Staging in an intercalation compound, with V₁, V₂, V₃, V₄ and μ

Each gallery of an infinite layered host is empty or full, n = 0 or 1. The energy is the sum over i of w = V₁nᵢ₋₁nᵢ + V₂nᵢ₋₂nᵢ + V₃nᵢ₋₃nᵢ + V₄nᵢ₋₄nᵢ − μnᵢ. Bound the least energy per gallery, E₀, over all sequences, for (V₁, V₂, V₃, V₄, μ) = (1, 2, 2, 1, 6), (4, 2, 3, 1, 5) and (6, 1, 2, 2, 18).

A sequence is a walk v → v′ on 16 states, the last four symbols, and w(x) is the cost of appending x. For any function u, u(v′) − u(v) telescopes, so E₀ ≥ min [w + u(v′) − u(v)] over all steps. Any cycle's mean cost is an upper bound, and the best u reaches the minimum mean cycle.

For (1, 2, 2, 1, 6), no step is cheaper than appending 1 to 0000, so E₀ ≥ −6. Howard's policy iteration chooses one step p from each state, at first the cheapest. It keeps the best cycle, reroutes the states that miss it, and solves u(v) = w − (cycle mean) + u(v′) along p. The next round takes the steps of least w + u(v′). The table gives each round's p, after rerouting, and its u.

v | w(0) | w(1) | p₁ | u₁ | p₂ | u₂ | p₃ | u₃ | p₄ | u₄
0000 | 0 | −6 | 1 | −52/5 | 1 | −23/6 | 1 | −23/6 | 1 | −23/6
0001 | 0 | −5 | 1 | −28/5 | 1 | 0 | 1 | 0 | 1 | 0
0010 | 0 | −4 | 1 | −27/5 | 0 | 3/2 | 0 | 4/3 | 1 | 1
0011 | 0 | −3 | 1 | −9/5 | 1 | 17/6 | 1 | 17/6 | 1 | 17/6
0100 | 0 | −4 | 1 | −37/5 | 0 | −2/3 | 1 | −5/6 | 1 | −5/6
0101 | 0 | −3 | 1 | −13/5 | 0 | 11/3 | 1 | 17/6 | 1 | 17/6
0110 | 0 | −2 | 1 | −12/5 | 0 | 3/2 | 0 | 3/2 | 0 | 3/2
0111 | 0 | −1 | 1 | 0 | 0 | 11/3 | 0 | 11/3 | 0 | 11/3
1000 | 0 | −5 | 1 | −47/5 | 1 | −17/6 | 1 | −17/6 | 1 | −17/6
1001 | 0 | −4 | 1 | −23/5 | 1 | 1 | 1 | 1 | 1 | 1
1010 | 0 | −3 | 1 | −22/5 | 0 | 3/2 | 0 | 4/3 | 0 | 4/3
1011 | 0 | −2 | 1 | −4/5 | 0 | 11/3 | 0 | 11/3 | 0 | 11/3
1100 | 0 | −3 | 1 | −32/5 | 0 | −2/3 | 0 | −2/3 | 0 | −2/3
1101 | 0 | −2 | 1 | −8/5 | 0 | 11/3 | 0 | 7/2 | 0 | 7/2
1110 | 0 | −1 | 1 | −7/5 | 0 | 3/2 | 0 | 3/2 | 0 | 3/2
1111 | 0 | 0 | 0 | −1/5 | 0 | 11/3 | 0 | 11/3 | 0 | 11/3

Gaps are relative to the full range of the energy per gallery, from the minimum to the maximum mean cycle, 13/6.
Round 1: repeating (10111) gives E₀ ≤ −6/5. The worst step, 1110 → 1100, gives E₀ ≥ −32/5 + 7/5 = −5, a gap of 175%.
Round 2: repeating (110001) gives E₀ ≤ −13/6. The worst step, 0101 → 1011, gives E₀ ≥ −3 + 11/3 − 11/3 = −3, a gap of 38%.
Round 3: repeating (110001) gives E₀ ≤ −13/6. The worst step, 0010 → 0101, gives E₀ ≥ −4 + 17/6 − 4/3 = −5/2, a gap of 15%.
Round 4: repeating (110001) gives E₀ ≤ −13/6. Take u = u₄. Then no excess Δ = w + u(v′) − u(v) + 13/6 is negative:

v | u | Δ(0) | Δ(1)
0000 | −23/6 | 13/6 | 0
0001 | 0 | 19/6 | 0
0010 | 1 | 1/3 | 0
0011 | 17/6 | 5/6 | 0
0100 | −5/6 | 1/6 | 0
0101 | 17/6 | 2/3 | 0
0110 | 3/2 | 0 | 13/6
0111 | 11/3 | 0 | 7/6
1000 | −17/6 | 7/6 | 0
1001 | 1 | 13/6 | 0
1010 | 4/3 | 0 | 2/3
1011 | 11/3 | 0 | 1/6
1100 | −2/3 | 0 | 5/6
1101 | 7/2 | 0 | 1/3
1110 | 3/2 | 0 | 19/6
1111 | 11/3 | 0 | 13/6

Δ vanishes along 0111 → 1110 → 1100 → 1000 → 0001 → 0011 → 0111, which repeats (000111), with spacings 4, 1 and 1, so E₀ = (2V₁ + V₂ + V₄ − 3μ)/6 = −13/6. No other cycle ties. A cheapest fault, …(000111) 00111 (000111)…, pays 5/6 on 1100 → 1001. Now vary μ alone. As E₀ is concave, certificates at the crossings and limits (not shown) prove the whole table.

a ground state | E₀ | range
(0) | 0 | μ ≤ 0
(00001) | −μ/5 | 0 ≤ μ ≤ 5/4
(000011) | (1 − 2μ)/6 | 5/4 ≤ μ ≤ 7/2
(00011) | (2 − 2μ)/5 | 7/2 ≤ μ ≤ 13/3
(000111) | (5 − 3μ)/6 | 13/3 ≤ μ ≤ 23/3
(00111) | (8 − 3μ)/5 | 23/3 ≤ μ ≤ 17/2
(001111) | (13 − 4μ)/6 | 17/2 ≤ μ ≤ 43/4
(01111) | (18 − 4μ)/5 | 43/4 ≤ μ ≤ 12
(1) | 6 − μ | μ ≥ 12

For (4, 2, 3, 1, 5), no step is cheaper than appending 1 to 0000, so E₀ ≥ −5.

v | w(0) | w(1) | p₁ | u₁ | p₂ | u₂ | p₃ | u₃ | p₄ | u₄
0000 | 0 | −5 | 1 | −3 | 1 | −5 | 1 | −5 | 1 | −23/6
0001 | 0 | −1 | 1 | 1 | 0 | −1 | 0 | −1 | 0 | 0
0010 | 0 | −3 | 1 | −2 | 1 | −2 | 1 | −2 | 1 | −7/6
0011 | 0 | 1 | 0 | 1 | 0 | 1 | 0 | −1 | 0 | 2/3
0100 | 0 | −2 | 1 | −2 | 1 | −2 | 0 | −3 | 0 | −5/3
0101 | 0 | 2 | 0 | 0 | 0 | 0 | 0 | 0 | 0 | 2/3
0110 | 0 | 0 | 0 | 0 | 0 | 0 | 0 | −2 | 0 | −1/2
0111 | 0 | 4 | 0 | 1 | 0 | 1 | 0 | −1 | 0 | 2/3
1000 | 0 | −4 | 1 | −2 | 1 | −4 | 1 | −4 | 1 | −17/6
1001 | 0 | 0 | 0 | −1 | 0 | −1 | 0 | −1 | 0 | 0
1010 | 0 | −2 | 1 | −1 | 1 | −1 | 1 | −1 | 0 | −1/2
1011 | 0 | 2 | 0 | 1 | 0 | 1 | 0 | −1 | 0 | 2/3
1100 | 0 | −1 | 1 | −1 | 1 | −1 | 0 | −3 | 0 | −5/3
1101 | 0 | 3 | 0 | 0 | 0 | 0 | 0 | 0 | 0 | 2/3
1110 | 0 | 1 | 0 | 0 | 0 | 0 | 0 | −2 | 0 | −1/2
1111 | 0 | 5 | 0 | 1 | 0 | 1 | 0 | −1 | 0 | 2/3

Gaps are relative to the full range, 37/6.
Round 1: repeating (01) gives E₀ ≤ −1. The worst step, 0001 → 0010, gives E₀ ≥ −2 − 1 = −3, a gap of 32%.
Round 2: repeating (01) gives E₀ ≤ −1. The worst step, 1100 → 1000, gives E₀ ≥ −4 + 1 = −3, a gap of 32%.
Round 3: repeating (01) gives E₀ ≤ −1. The worst step, 1010 → 0100, gives E₀ ≥ −3 + 1 = −2, a gap of 16%.
Round 4: repeating (010001) gives E₀ ≤ −7/6. Take u = u₄. Then no excess Δ = w + u(v′) − u(v) + 7/6 is negative:

v | u | Δ(0) | Δ(1)
0000 | −23/6 | 7/6 | 0
0001 | 0 | 0 | 5/6
0010 | −7/6 | 2/3 | 0
0011 | 2/3 | 0 | 13/6
0100 | −5/3 | 0 | 5/6
0101 | 2/3 | 0 | 19/6
0110 | −1/2 | 0 | 7/3
0111 | 2/3 | 0 | 31/6
1000 | −17/6 | 1/6 | 0
1001 | 0 | 0 | 11/6
1010 | −1/2 | 0 | 1/3
1011 | 2/3 | 0 | 19/6
1100 | −5/3 | 0 | 11/6
1101 | 2/3 | 0 | 25/6
1110 | −1/2 | 0 | 10/3
1111 | 2/3 | 0 | 37/6

Δ vanishes along 0101 → 1010 → 0100 → 1000 → 0001 → 0010 → 0101, which repeats (000101), with spacings 4 and 2, so E₀ = (V₂ + V₄ − 2μ)/6 = −7/6. No other cycle ties. A cheapest fault, …(000101) 0000101 (000101)…, pays 1/6 on 1000 → 0000. Now vary μ alone.

a ground state | E₀ | range
(0) | 0 | μ ≤ 0
(00001) | −μ/5 | 0 ≤ μ ≤ 10/3
(0000101) | (2 − 2μ)/7 | 10/3 ≤ μ ≤ 9/2
(000101) | (3 − 2μ)/6 | 9/2 ≤ μ ≤ 6
(01) | (3 − μ)/2 | 6 ≤ μ ≤ 14
(010111) | (23 − 4μ)/6 | 14 ≤ μ ≤ 31/2
(0101111) | (32 − 5μ)/7 | 31/2 ≤ μ ≤ 50/3
(01111) | (30 − 4μ)/5 | 50/3 ≤ μ ≤ 20
(1) | 10 − μ | μ ≥ 20

For (6, 1, 2, 2, 18), no step is cheaper than appending 1 to 0000, so E₀ ≥ −18.

v | w(0) | w(1) | p₁ | u₁ | p₂ | u₂ | p₃ | u₃ | p₄ | u₄
0000 | 0 | −18 | 1 | −22 | 1 | −33/2 | 1 | −29/3 | 1 | −14
0001 | 0 | −12 | 1 | −11 | 1 | −6 | 1 | 2/3 | 1 | −4
0010 | 0 | −17 | 1 | −17 | 1 | −19/2 | 1 | −4 | 1 | −9
0011 | 0 | −11 | 1 | −6 | 1 | −3/2 | 1 | 5 | 1 | 0
0100 | 0 | −16 | 1 | −18 | 1 | −21/2 | 1 | −17/3 | 1 | −10
0101 | 0 | −10 | 1 | −7 | 0 | 0 | 1 | 16/3 | 1 | 0
0110 | 0 | −15 | 1 | −13 | 1 | −15/2 | 1 | 0 | 1 | −6
0111 | 0 | −9 | 1 | −2 | 0 | 2 | 1 | 25/3 | 1 | 3
1000 | 0 | −16 | 1 | −20 | 1 | −29/2 | 1 | −23/3 | 1 | −12
1001 | 0 | −10 | 1 | −9 | 0 | −2 | 1 | 8/3 | 1 | −2
1010 | 0 | −15 | 1 | −15 | 1 | −15/2 | 1 | −2 | 1 | −7
1011 | 0 | −9 | 1 | −4 | 0 | 0 | 0 | 23/3 | 1 | 2
1100 | 0 | −14 | 1 | −16 | 1 | −17/2 | 1 | −11/3 | 1 | −8
1101 | 0 | −8 | 1 | −5 | 0 | 0 | 1 | 22/3 | 0 | 1
1110 | 0 | −13 | 1 | −11 | 1 | −11/2 | 1 | 2 | 1 | −4
1111 | 0 | −7 | 1 | 0 | 0 | 2 | 0 | 29/3 | 0 | 4

Gaps are relative to the full range, 8.
Round 1: repeating (1) gives E₀ ≤ −7. The worst step, 1111 → 1110, gives E₀ ≥ −11, a gap of 50%.
Round 2: repeating (01) gives E₀ ≤ −15/2. The worst step, 0101 → 1011, gives E₀ ≥ −10, a gap of 31%.
Round 3: repeating (110) gives E₀ ≤ −23/3. The worst step, 1101 → 1010, gives E₀ ≥ −2 − 22/3 = −28/3, a gap of 21%.
Round 4: repeating (1110101) gives E₀ ≤ −8. Take u = u₄. Then no excess Δ = w + u(v′) − u(v) + 8 is negative:

v | u | Δ(0) | Δ(1)
0000 | −14 | 8 | 0
0001 | −4 | 3 | 0
0010 | −9 | 7 | 0
0011 | 0 | 2 | 0
0100 | −10 | 6 | 0
0101 | 0 | 1 | 0
0110 | −6 | 6 | 0
0111 | 3 | 1 | 0
1000 | −12 | 6 | 0
1001 | −2 | 1 | 0
1010 | −7 | 5 | 0
1011 | 2 | 0 | 0
1100 | −8 | 4 | 0
1101 | 1 | 0 | 1
1110 | −4 | 4 | 0
1111 | 4 | 0 | 1

Δ vanishes along 1011 → 0110 → 1101 → 1010 → 0101 → 1011, which repeats (01011), with spacings 2, 2 and 1, so E₀ = (V₁ + 2V₂ + 2V₃ + V₄ − 3μ)/5 = −8. Other cycles, such as (0101111), have no excess either. In all, 9 steps on 8 states lie on such cycles. The largest eigenvalue of their adjacency matrix is the root 1.1237 of x⁵ + x⁴ − x² − x − 1, whose logarithm, 0.117, is the residual entropy per gallery. Now vary μ alone.

a ground state | E₀ | range
(0) | 0 | μ ≤ 0
(00001) | −μ/5 | 0 ≤ μ ≤ 5/3
(0000101) | (1 − 2μ)/7 | 5/3 ≤ μ ≤ 4
(00101) | (3 − 2μ)/5 | 4 ≤ μ ≤ 9
(01) | (3 − μ)/2 | 9 ≤ μ ≤ 13
(01011) | (14 − 3μ)/5 | 13 ≤ μ ≤ 18
(0101111) | (34 − 5μ)/7 | 18 ≤ μ ≤ 61/3
(01111) | (33 − 4μ)/5 | 61/3 ≤ μ ≤ 22
(1) | 11 − μ | μ ≥ 22